Certifying the spin gap of a C₁₂H₈ hydrocarbon with two pentagons and one hexagon in the Hubbard model

The molecule is C₁₂H₈, with the SMILES C=C1C=C2C=CC3=C2C(=C1)C=C3. Its 12 carbons, numbered in that order, have one π orbital each, and the 14 bonds are 1–2–…–10, 11–12, 2–10, 4–8, 7–12 and 9–11. The Hamiltonian is H = −t Σ hᵢⱼ + U Σ nᵢ↑nᵢ↓, where hᵢⱼ = Σσ (c†ᵢσ cⱼσ + h.c.) hops along a bond. Here t = 1 and U = 2, so energies are in units of t.

For 12 π electrons in this finite lattice model, E(S) is the lowest energy with total spin S. Which spin lies lowest, and by how much?

Bounds are rounded outwards (lower ones down, upper ones up). Gaps and ratios come from the rounded numbers.

The Hückel levels are −2.508, −1.798, −1.618, −1, −0.618, −0.483, 0.069, 0.618, 1.490, 1.618, 1.922 and 2.308, so 12 free electrons close a shell below a gap of 0.552. Atom by atom, the frontier orbitals are (0.13, 0.06, −0.05, −0.09, −0.49, −0.15, 0.42, 0.50, −0.09, −0.05, −0.49, −0.15) at −0.483 and (0.75, −0.05, −0.37, 0.08, 0.18, −0.09, −0.17, 0.19, 0.08, −0.37, 0.18, −0.09) at 0.069. The odd ring on atoms 7, 8, 9, 11 and 12 puts the graph outside Lieb's theorem. The table has the first four of the seven possible spins.

S | multiplets | free electrons | E(S) ≤ (Lanczos vector)
0 | 226,512 | −16.05 | −10.762
1 | 382,239 | −15.50 | −10.596
2 | 196,625 | −14.26 | −9.751
3 | 44,044 | −11.77 | −7.874

The trial states suggest Δ = E(1) − E(0) ≈ 0.166, but a positive lower bound on Δ needs a lower bound on E(1) above −10.762. We minimize ⟨H⟩ over moments for which ⟨A†B⟩ is a positive semidefinite matrix, and verify the dual solution in interval arithmetic. The sector enters as ⟨A†Z⟩ = 0 for Z = Σnᵢ − 12 and the total Sᶻ − S and S⁺, which annihilate a multiplet's top state. Moments are averaged over the symmetry (3↔10, 4↔9, 5↔11, 6↔12). Rung 0 draws A and B from 1, cᵢσ, nᵢ, nᵢ↑nᵢ↓, cᵢ↑cᵢ↓ and the spins Sᵢ, and each later rung adds a family, all together with adjoints, spin-rotated images and i ↔ j.

rung | added | moments | seconds | E(0) ≥ | E(1) ≥ | Δ ≥ | Δ ≤
0 | – | 278 and 506 | 0.6 | −15.737 | −15.464 | −4.702 | 5.141
1 | nᵢ↓cᵢ↑ on the 12 atoms | 388 and 726 | 1 | −11.579 | −11.247 | −0.485 | 0.983
2 | Sᶻᵢcⱼ↑ + S⁻ᵢcⱼ↓ on the 14 bonds | 857 and 1694 | 5.6 | −11.123 | −10.907 | −0.145 | 0.527
3 | c†ᵢσ cⱼσ′ and cᵢσ cⱼσ′ on the 14 bonds | 1370 and 3062 | 25 | −11.102 | −10.895 | −0.133 | 0.506

No rung proves Δ > 0: the last leaves 0.299 between the bounds on E(1), which is 1.8 times the expected gap. The differences of each rung's two lower bounds, 0.332, 0.216 and 0.207 from rung 1 on, are only estimates. At rung 2, a rotation-invariant mixture with only ⟨S²⟩ ≥ 2 has 857 moments and gives E(1) ≥ −11.133, a loss of 0.226. Keeping Sᶻ = 1 but dropping the condition on S⁺ gives −10.911, a loss of 0.004.

Some uncertified moments at rung 3, beside the symmetry-averaged trial states', are:

moment | S = 0, optimum | S = 0, trial | S = 1, optimum | S = 1, trial
⟨Sᶻ₁⟩ | 0.000 | 0.000 | 0.324 | 0.356
⟨Sᶻ₂⟩ | 0.000 | 0.000 | −0.039 | −0.051
⟨Sᶻ₃⟩ | 0.000 | 0.000 | 0.113 | 0.106
⟨Sᶻ₄⟩ | 0.000 | 0.000 | −0.006 | −0.037
⟨Sᶻ₅⟩ | 0.000 | 0.000 | 0.136 | 0.181
⟨Sᶻ₆⟩ | 0.000 | 0.000 | 0.016 | −0.048
⟨Sᶻ₇⟩ | 0.000 | 0.000 | 0.085 | 0.133
⟨Sᶻ₈⟩ | 0.000 | 0.000 | 0.112 | 0.157
⟨h₁₂⟩ | 1.275 | 1.371 | 1.081 | 1.047
⟨h₂₃⟩ | 0.952 | 0.888 | 1.051 | 1.069
⟨h₃₄⟩ | 1.261 | 1.370 | 1.137 | 1.201
⟨h₄₅⟩ | 0.840 | 0.766 | 0.916 | 0.831
⟨h₄₈⟩ | 0.950 | 0.892 | 0.998 | 1.050
⟨h₅₆⟩ | 1.380 | 1.498 | 1.228 | 1.273
⟨h₆₇⟩ | 0.959 | 0.865 | 1.066 | 1.107
⟨h₇₈⟩ | 1.012 | 1.170 | 0.774 | 0.588
electrons per orbital at −1.000 | 1.879 | 1.872 | 1.897 | 1.929
electrons per orbital at −0.618 | 1.796 | 1.898 | 1.671 | 1.890
electrons per orbital at −0.483 | 1.591 | 1.809 | 1.224 | 1.007
electrons per orbital at 0.069 | 0.542 | 0.275 | 0.950 | 1.004

For other values of U the first rungs give these lower bounds on Δ.

U | E(0) ≤ | E(1) ≤ | difference | rung 1 | rung 2
1 | −13.174 | −12.848 | 0.326 | 0.085 | 0.202
4 | −7.341 | −7.299 | 0.042 | −1.228 | −0.547
8 | −4.159 | −4.152 | 0.007 | −1.350 | −0.566
16 | −2.161 | −2.158 | 0.003 | −0.885 | −0.321